N-representability conditions along a potential curve: starting from one Si–C π bond and one Si–Si σ bond of the molecule C=[Si](F)[SiH3] with its H5–C–Si2–Si4 dihedral at 180°

We compare three geometries.
A. The molecule CH₅FSi₂ (SMILES C=[Si](F)[SiH3], with its heavy atoms numbered from the left), with its H5–C–Si2–Si4 dihedral at 180°. Bond lengths in Å: C–Si2 1.75; Si2–Si4 2.28.
B. The molecule CH₅FSi₂, turned about its C–Si2 bond so that the dihedral H5–C–Si2–Si4 is 160° (from 180°). Bond lengths in Å: C–Si2 1.75; Si2–Si4 2.28.
C. The molecule CH₅FSi₂, turned about its C–Si2 bond so that the dihedral H5–C–Si2–Si4 is 100° (from 180°). Bond lengths in Å: C–Si2 1.75; Si2–Si4 2.28.

We keep 4 electrons in 4 localized RHF/6-31G* orbitals, and freeze the other 44. Filled in the mean field: 1 = σ(Si2–Si4), 2 = π(C–Si2). Empty: 3 = π*(C–Si2), 4 = σ*(Si2–Si4).

H = Σ h_pq E_pq + ½ Σ (pq|rs)(E_pq E_rs − δ_qr E_ps), where E_pq = a_p†a_q + b_p†b_q, and a and b annihilate up and down electrons. Our bounds are for this finite model, defined by these rounded integrals, with h_pq = h_qp, (pq|rs) = (qp|rs) = (rs|pq) and all others zero. Repulsion integrals under 8 were replaced by their mean field. All energies are in millihartree. H leaves out the nuclear repulsion and the frozen electrons' energy, which change with the geometry, so only the gaps can be compared between geometries. Each integral is given at A/B/C.
h11 = −1576/−1575/−1562, h22 = −1164/−1163/−1145, h33 = −989/−983/−806, h44 = −888/−886/−856, h12 = 0/2/5, h13 = 0/0/−10, h14 = −105/−104/−90, h23 = 48/46/8, h24 = 0/0/5, h34 = 0/9/0
(11|11) = 512/512/514, (11|22) = 240/240/224, (11|33) = 282/283/297, (11|44) = 401/401/396, (22|22) = 382/383/421, (22|33) = 360/359/312, (22|44) = 222/221/219, (33|33) = 371/370/366, (33|44) = 254/255/272, (44|44) = 360/360/351
(12|12) = 11/11/9, (13|13) = 23/23/22, (14|14) = 75/75/73, (23|23) = 104/103/62, (24|24) = 0/0/14, (34|34) = 16/16/25
(11|12) = 0/0/17, (11|13) = 0/0/10, (11|14) = 21/21/24, (11|23) = −62/−61/−43, (11|24) = 0/0/−19, (11|34) = 0/0/−20, (22|12) = 0/0/−18, (22|14) = 42/42/33, (22|23) = 61/62/70, (22|24) = 0/0/32, (22|34) = 0/0/41, (33|13) = 0/0/−14, (33|14) = 53/53/54, (33|23) = 32/30/0, (33|24) = 0/0/8, (44|12) = 0/0/11, (44|23) = −46/−46/−27, (44|24) = 0/0/−14, (44|34) = 0/0/−16
(12|13) = −15/−15/−9, (12|34) = −12/−12/−11, (13|24) = −9/−9/0, (13|34) = 18/18/16, (14|23) = −16/−16/−12, (23|24) = 0/0/24, (23|34) = 0/0/18, (24|34) = −8/−8/0

We want one set of conditions that bounds the energy E of the lowest singlet well at all three geometries. Which are needed where? The variational 2-RDM (two-electron reduced density matrix) lower bound, or bootstrap, is a semidefinite program. Its unknowns are the one- and two-body moments (expectation values), and it minimizes ⟨H⟩ under conditions that the true state meets. The moments that it finds, the minimizer, need not be those of any state. They can be taken real, and averaged over spin rotations and the changes of orbitals' signs that leave H unchanged. We start with the sum rules ⟨N⟩ = 4, ⟨E_pq N⟩ = 4⟨E_pq⟩ and ⟨S²⟩ = 0, and with ⟨O†O⟩ ≥ 0 for every O that removes two electrons (the P condition), adds two (Q) or moves one (G). At each step we try further conditions, going on to larger ones, up to a limit, if none gains much. We shortlist them by their results, and from that list keep the cheapest that lowers the largest gap at least nine tenths as much as the best.

For orbital 1, say, α1 = a1†a1, β1 = b1†b1, α1′ = 1 − α1, n1 = E11, m1 = 2 − n1, S1 is its spin, and z1, s1 and d1 project on zero, single and double occupation. Numbers are computed in floating point unless they are called proved. Proved bounds are rounded outwards. Unproved energies and gains can be off by 1 in their last digit, as we round them so that they add up. Working uses the printed numbers, an expectation value given without working uses the unrounded moments, and a 0 may be a small number rounded.

The upper bounds come from trial states. Their main configurations are given as the number of electrons in each orbital, with their weights rounded down.
At A, the lowest singlet eigenvector is at −3675.739, with 2200 95.2%, 2020 4.1%, 0202 0.38%, 1111 0.14%, 2110 0.06%, 0220 0.02%.
At B, the lowest singlet eigenvector is at −3669.996, with 2200 95.4%, 2020 3.9%, 0202 0.39%, 1111 0.13%, 2110 0.09%.
At C, the lowest singlet eigenvector is at −3612.338, with 2200 98.8%, 2020 0.53%, 0202 0.34%, 2011 0.17%, 1111 0.04%, 2110 0.04%.

Step 1. P, Q and G leave gaps of 1.294, 1.278 and 0.345.

We look at A. We show a few of the moments, rounded, in units of 10⁻⁴. We mostly pick ones that differ a lot from the trial state's, or that a test below depends on.
moment | meaning | trial state | minimizer
m1m2 | holes in σ(Si2–Si4) times holes in π(C–Si2) | 22 | 81
m1n3 | holes in σ(Si2–Si4) times electrons in π*(C–Si2) | 30 | 81
m1n4 | holes in σ(Si2–Si4) times electrons in σ*(Si2–Si4) | 178 | 236
m2n4 | holes in π(C–Si2) times electrons in σ*(Si2–Si4) | 22 | 81
n3n4 | electrons in π*(C–Si2) times electrons in σ*(Si2–Si4) | 22 | 81
E32² | a pair from π(C–Si2) to π*(C–Si2) | −3983 | −4027
E41² | a pair from σ(Si2–Si4) to σ*(Si2–Si4) | −1276 | −1468
Against the trial state, the minimizer changes the terms of H that move no electrons by +1.40. Among the others, it saves most on moving a pair from σ(Si2–Si4) to σ*(Si2–Si4) (−1.44), then a pair from π(C–Si2) to π*(C–Si2) (−0.46).

To find the numbered tests, we scan thousands of simple inequalities at the minimizer, and pick a few that it breaks, favouring short ones with a large estimated gain.

Erdahl's T2 condition is ⟨O†O + OO†⟩ ≥ 0 for any sum O of products of a creator followed by two annihilators. The three-body terms cancel.
(1) This tests the amplitude for moving two electrons from σ(Si2–Si4) and π*(C–Si2) to π(C–Si2) and σ*(Si2–Si4) with the T2 operators u = a2†a1a4, v = b2†b1a4 and w = b3†a4b4, writing (u,v) for ⟨u†v + vu†⟩.
(u,u) = ⟨α1α2′α4 + α1′α2α4′⟩ = ⟨α1′ − α1′α2′ − α1′α4 + α2′α4⟩ = 59 − 20 − 59 + 20 = 0
(v,v) = ⟨β1β2′α4 + β1′β2α4′⟩ = ⟨β1′ − β1′β2′ − β1′α4 + β2′α4⟩ = 59 − 20 − 59 + 20 = 0
(w,w) = ⟨β3′α4β4 + β3α4′β4′⟩ = ⟨β3 − β3α4 − β3β4 + α4β4⟩ = 431 − 20 − 20 + 59 = 450
(u,v) = ⟨a1†b2†b1a2⟩ = 0
(u,w) = ⟨−a2†b4†b3a1⟩ = −61
(v,w) = ⟨−b2†b4†b3b1⟩ = −61
For O = 4u + 4v + w, (O,O) = 16(0) + 16(0) + 450 + 32(0) + 8(−61) + 8(−61) = −526, which is impossible. The trial state gives 183.

We look at B.
moment | meaning | trial state | minimizer
d3 | π*(C–Si2) doubly occupied | 395 | 406
m1m2 | holes in σ(Si2–Si4) times holes in π(C–Si2) | 22 | 80
n3n4 | electrons in π*(C–Si2) times electrons in σ*(Si2–Si4) | 22 | 80
E41² | a pair from σ(Si2–Si4) to σ*(Si2–Si4) | −1279 | −1467
E21E43 | electrons from σ(Si2–Si4) to π(C–Si2) and from π*(C–Si2) to σ*(Si2–Si4) | 193 | 238
Against the trial state, the minimizer changes the terms of H that move no electrons by +1.38. Among the others, it saves most on moving a pair from σ(Si2–Si4) to σ*(Si2–Si4) (−1.41), then a pair from π(C–Si2) to π*(C–Si2) (−0.46).
With K = n3 + n4 electrons excited, ⟨K(K − 1)⟩/⟨K⟩ would be 1 for double excitations alone. It is 1.01 in the trial state and 1.16 in the minimizer, whose excitations come in larger bunches.

(2) This tests the amplitude for moving two electrons from σ(Si2–Si4) and π*(C–Si2) to π(C–Si2) and σ*(Si2–Si4) with the T2 operators u = b3†a2a3, v = b3†a1a4 and w = b4†a1a3.
(u,u) = ⟨α2α3β3′ + α2′α3′β3⟩ = ⟨α3 − α2′α3 + α2′β3 − α3β3⟩ = 411 − 411 + 406 − 406 = 0
(v,v) = ⟨α1β3′α4 + α1′β3α4′⟩ = ⟨α4 + α1′β3 − α1′α4 − β3α4⟩ = 59 + 20 − 59 − 20 = 0
(w,w) = ⟨α1α3β4′ + α1′α3′β4⟩ = ⟨α3 − α1′α3 + α1′β4 − α3β4⟩ = 411 − 20 + 59 − 20 = 430
(u,v) = ⟨a1†a4†a3a2⟩ = 0
(u,w) = ⟨−a2†b4†b3a1⟩ = −60
(v,w) = ⟨−a4†b4†b3a3⟩ = 28
For O = 8u − 3v + w, (O,O) = 64(0) + 9(0) + 430 − 48(0) + 16(−60) − 6(28) = −698, which is impossible. The trial state gives 45.

We look at C. The unit is now 10⁻⁵.
moment | meaning | trial state | minimizer
m1m2 | holes in σ(Si2–Si4) times holes in π(C–Si2) | 59 | 425
m1n3 | holes in σ(Si2–Si4) times electrons in π*(C–Si2) | 122 | 502
m2n3 | holes in π(C–Si2) times electrons in π*(C–Si2) | 2592 | 2747
E31² | a pair from σ(Si2–Si4) to π*(C–Si2) | −2470 | −4166
E31E42 | electrons from σ(Si2–Si4) to π*(C–Si2) and from π(C–Si2) to σ*(Si2–Si4) | −1702 | −2781
Against the trial state, the minimizer changes the terms of H that move no electrons by +0.48. Among the others, it saves most on moving a pair from σ(Si2–Si4) to π*(C–Si2) (−0.37), then two electrons from σ(Si2–Si4) and π(C–Si2) to π*(C–Si2) and σ*(Si2–Si4) (−0.22).
⟨K(K − 1)⟩/⟨K⟩ is 1.28, against 0.99 in the trial state.

(3) X = α1′ + β2′ − β3 takes integer values, so X(X − 1) ≥ 0.
⟨½X(X − 1)⟩ = ⟨β3 + α1′β2′ − α1′β3 − β2′β3⟩ = 729 + 100 − 128 − 718 = −17, which is impossible. The trial state gives 0.8.

T1 is like T2, but for products of three annihilators. Braces limit O to some orbitals. Three sets in braces give the orbitals for each of O's three factors. Doublet or quartet limits O to that spin.
A condition's cost is its number of Lagrange multipliers: one for an equation or inequality, and r(r + 1)/2 for each spin block with r rows, which makes 424 for P, Q and G. Its gain is the rise in the bound when we add it and solve again.
To search for good orbitals for a type of condition, we estimate the gains of many choices at one geometry, solve with up to three of the most promising, and list the best at that geometry. Other candidates may just take the orbitals of a numbered test. In all we solve with 22 conditions, and list 12.
condition | cost | gain at A | gain at B | gain at C | largest gap
(2) alone | 1 | 0.507 | 0.499 | 0.000 | 0.787
(3) alone | 1 | 0.000 | 0.000 | 0.053 | 1.294
(1) with any coefficients | 6 | 0.577 | 0.559 | 0.000 | 0.719
quartet T1 | 10 | 0.000 | 0.000 | 0.000 | 1.294
doublet T2 on {1,4}†{2}{3} | 10 | 0.136 | 0.155 | 0.000 | 1.158
T1 on {3}{2,4}{2,4} | 11 | 0.212 | 0.207 | 0.000 | 1.082
(3) for every choice of orbitals | 12 | 0.000 | 0.000 | 0.053 | 1.294
(1) for every choice of orbitals | 24 | 0.566 | 0.540 | 0.000 | 0.738
(2) for every choice of orbitals | 24 | 0.507 | 0.499 | 0.000 | 0.787
T1 on {1,4}{1,4}{2,3} | 39 | 1.023 | 1.024 | 0.115 | 0.271
T2 on {2,3}†{1,4}{1,4} | 39 | 0.900 | 0.893 | 0.000 | 0.394
T2 on {1,4} | 39 | 0.000 | 0.000 | 0.066 | 1.294
We keep T1 on {1,4}{1,4}{2,3}, and the gaps become 0.271, 0.254 and 0.230.

Step 2. The largest gap is at A.
moment | meaning | trial state | minimizer
m1m2 | holes in σ(Si2–Si4) times holes in π(C–Si2) | 220 | 1503
m1n4 | holes in σ(Si2–Si4) times electrons in σ*(Si2–Si4) | 1782 | 1940
m2n3 | holes in π(C–Si2) times electrons in π*(C–Si2) | 16801 | 16958
n3n4 | electrons in π*(C–Si2) times electrons in σ*(Si2–Si4) | 220 | 1507
E31² | a pair from σ(Si2–Si4) to π*(C–Si2) | −2753 | −4010
⟨K(K − 1)⟩/⟨K⟩ is 1.28, against 1.01 in the trial state.

(4) This tests the amplitude for moving a pair from σ(Si2–Si4) to π(C–Si2) with the T2 operators u = b2†a1a4 and v = b1†a2a4.
(u,u) = ⟨α1β2′α4 + α1′β2α4′⟩ = ⟨α1′ − α1′β2′ − α1′α4 + β2′α4⟩ = 535 − 410 − 487 + 360 = −2, which is already impossible
(v,v) = ⟨β1′α2α4 + β1α2′α4′⟩ = ⟨α2′ − β1′α2′ + β1′α4 − α2′α4⟩ = 4275 − 410 + 483 − 364 = 3984
(u,v) = ⟨−a2†b2†b1a1⟩ = −364
For O = 16u + v, (O,O) = 256(−2) + 3984 + 32(−364) = −8176, which is impossible. The trial state gives 1203.

(5) X = n3 − m2, the electrons in π(C–Si2) and π*(C–Si2) less 2, takes integer values, so X² ≥ X.
⟨X⟩ = ⟨n3 − m2⟩ = 8601 − 8550 = 51
⟨X²⟩ = ⟨m2 + n3 + 2 z2 + 2 d3 − 2 m2n3⟩ = 8550 + 8601 + 2(4176) + 2(4207) − 2(16958) = 1
⟨½X(X − 1)⟩ = ½(1) − ½(51) = −25, which is impossible. The trial state gives 22.2.

We can ask that a few orbitals have a positive reduced density matrix, with only the electron numbers and spins that the other orbitals can complete. Its higher moments are new unknowns, shared with any other condition on those orbitals.
We solve with 14 conditions, and list 10.
condition | cost | gain at A | gain at B | gain at C | largest gap
(4) alone | 1 | 0.112 | 0.099 | 0.000 | 0.230
(4) with any coefficients | 3 | 0.112 | 0.099 | 0.000 | 0.230
(5) for every choice of orbitals | 6 | 0.044 | 0.024 | 0.000 | 0.230
T1 on {4}{2,3}{2,3} | 11 | 0.048 | 0.037 | 0.000 | 0.230
T2 on {2,3}†{1}{4} | 13 | 0.007 | 0.003 | 0.000 | 0.264
density matrix of {2,3} | 15 | 0.044 | 0.025 | 0.000 | 0.230
T2 on {1,2} | 39 | 0.000 | 0.000 | 0.000 | 0.271
T2 on {1,3} | 39 | 0.000 | 0.000 | 0.000 | 0.271
T2 on {1,4} | 39 | 0.000 | 0.000 | 0.037 | 0.271
quartet T2 on {1,2,3} | 45 | 0.196 | 0.158 | 0.038 | 0.192
We keep quartet T2 on {1,2,3}, and the gaps become 0.075, 0.096 and 0.192.

Step 3. The largest gap is at C.
moment | meaning | trial state | minimizer
z1 | σ(Si2–Si4) empty | 369 | 386
m1m2 | holes in σ(Si2–Si4) times holes in π(C–Si2) | 59 | 232
m1n3 | holes in σ(Si2–Si4) times electrons in π*(C–Si2) | 122 | 278
S1·S4 | spin correlation of σ(Si2–Si4) and σ*(Si2–Si4) | −35 | −45
E31² | a pair from σ(Si2–Si4) to π*(C–Si2) | −2470 | −3307

(6) W = 2 S1·S4 − S1·S3 vanishes unless σ(Si2–Si4) has an unpaired electron. If only orbital 4 has one too, W ≥ −3/2, and if only 3 has, W ≥ −¼. If both have, W is ¼ in the quartet and −¼ ± ½√7 in the doublets. So, rounding down, W ≥ −(13/8) s1.
⟨(13/8) s1 + 2 S1·S4 − S1·S3⟩ = (13/8)(47) + 2(−45) − 11 ≈ −24.6, which is impossible. The trial state gives 4.6.

(7) This tests the amplitude for moving an electron from σ(Si2–Si4) to σ*(Si2–Si4) with the T2 operators u = b1†a1a4 and v = b4†a1a4.
(u,u) = ⟨α1β1′α4 + α1′β1α4′⟩ = ⟨α1′ − α1′β1′ − α1′α4 + β1′α4⟩ = 409 − 386 − 401 + 371 = −7, which is already impossible
(v,v) = ⟨α1α4β4′ + α1′α4′β4⟩ = ⟨α4 − α1′α4 + α1′β4 − α4β4⟩ = 509 − 401 + 371 − 387 = 92
(u,v) = ⟨b4†b1α1′ − b4†b1α4⟩ = 22 − 50 = −28
For O = 5u + v, (O,O) = 25(−7) + 92 + 10(−28) = −363, which is impossible. The trial state gives 73.

We solve with 18 conditions, and list 10.
condition | cost | gain at A | gain at B | gain at C | largest gap
(7) with any coefficients | 3 | 0.000 | 0.000 | 0.037 | 0.155
quartet T2 on {1,2,3,4}†{2}{3} | 10 | 0.000 | 0.000 | 0.048 | 0.144
(6) for every choice of orbitals | 24 | 0.000 | 0.000 | 0.010 | 0.182
doublet T2 on {3,4}†{1}{3,4} | 36 | 0.000 | 0.001 | 0.008 | 0.184
T1 on {1,3,4} | 37 | 0.003 | 0.021 | 0.093 | 0.099
T2 on {1,2} | 39 | 0.000 | 0.000 | 0.000 | 0.192
T2 on {1,4} | 39 | 0.000 | 0.000 | 0.037 | 0.155
T2 on {1,2,3,4}†{2}{3} | 46 | 0.000 | 0.000 | 0.048 | 0.144
quartet T2 on {1,2,3,4}†{1,4}{3,4} | 78 | 0.031 | 0.054 | 0.126 | 0.066
T1 on {1,2}{2,4}{1,3,4} | 130 | 0.048 | 0.075 | 0.172 | 0.027
We keep T1 on {1,2}{2,4}{1,3,4}, and the gaps become 0.027, 0.021 and 0.020.

T2′ extends T2 by letting each of its two squares add its own single annihilators, on any of the same orbitals, to O.
The non-parallelity error, the largest gap less the smallest, has gone from 0.949 to 0.007. For comparison, P, Q and G would leave 0.009, 0.008 and 0.006 with all of T1 at a cost of 220, or 0.000, 0.000 and 0.000 with all of T2′ at a cost of 2928.

For the conditions that we kept, the Lagrange multipliers write H as a constant plus terms with nonnegative expectation values (a sum-of-squares certificate, too long to print). Rounding them and the trial states, checking in exact arithmetic and rounding the result outwards proves −3675.766 ≤ E(A) ≤ −3675.739, −3670.017 ≤ E(B) ≤ −3669.995 and −3612.358 ≤ E(C) ≤ −3612.337.
Evaluating the certificate in the trial state shows where the remaining gap at A is, rounded so as to add up: 0.004 in P, 0.005 in Q, 0.004 in G, 0.001 in T1 on {1,4}{1,4}{2,3}, 0.011 in quartet T2 on {1,2,3} and 0.002 in T1 on {1,2}{2,4}{1,3,4}.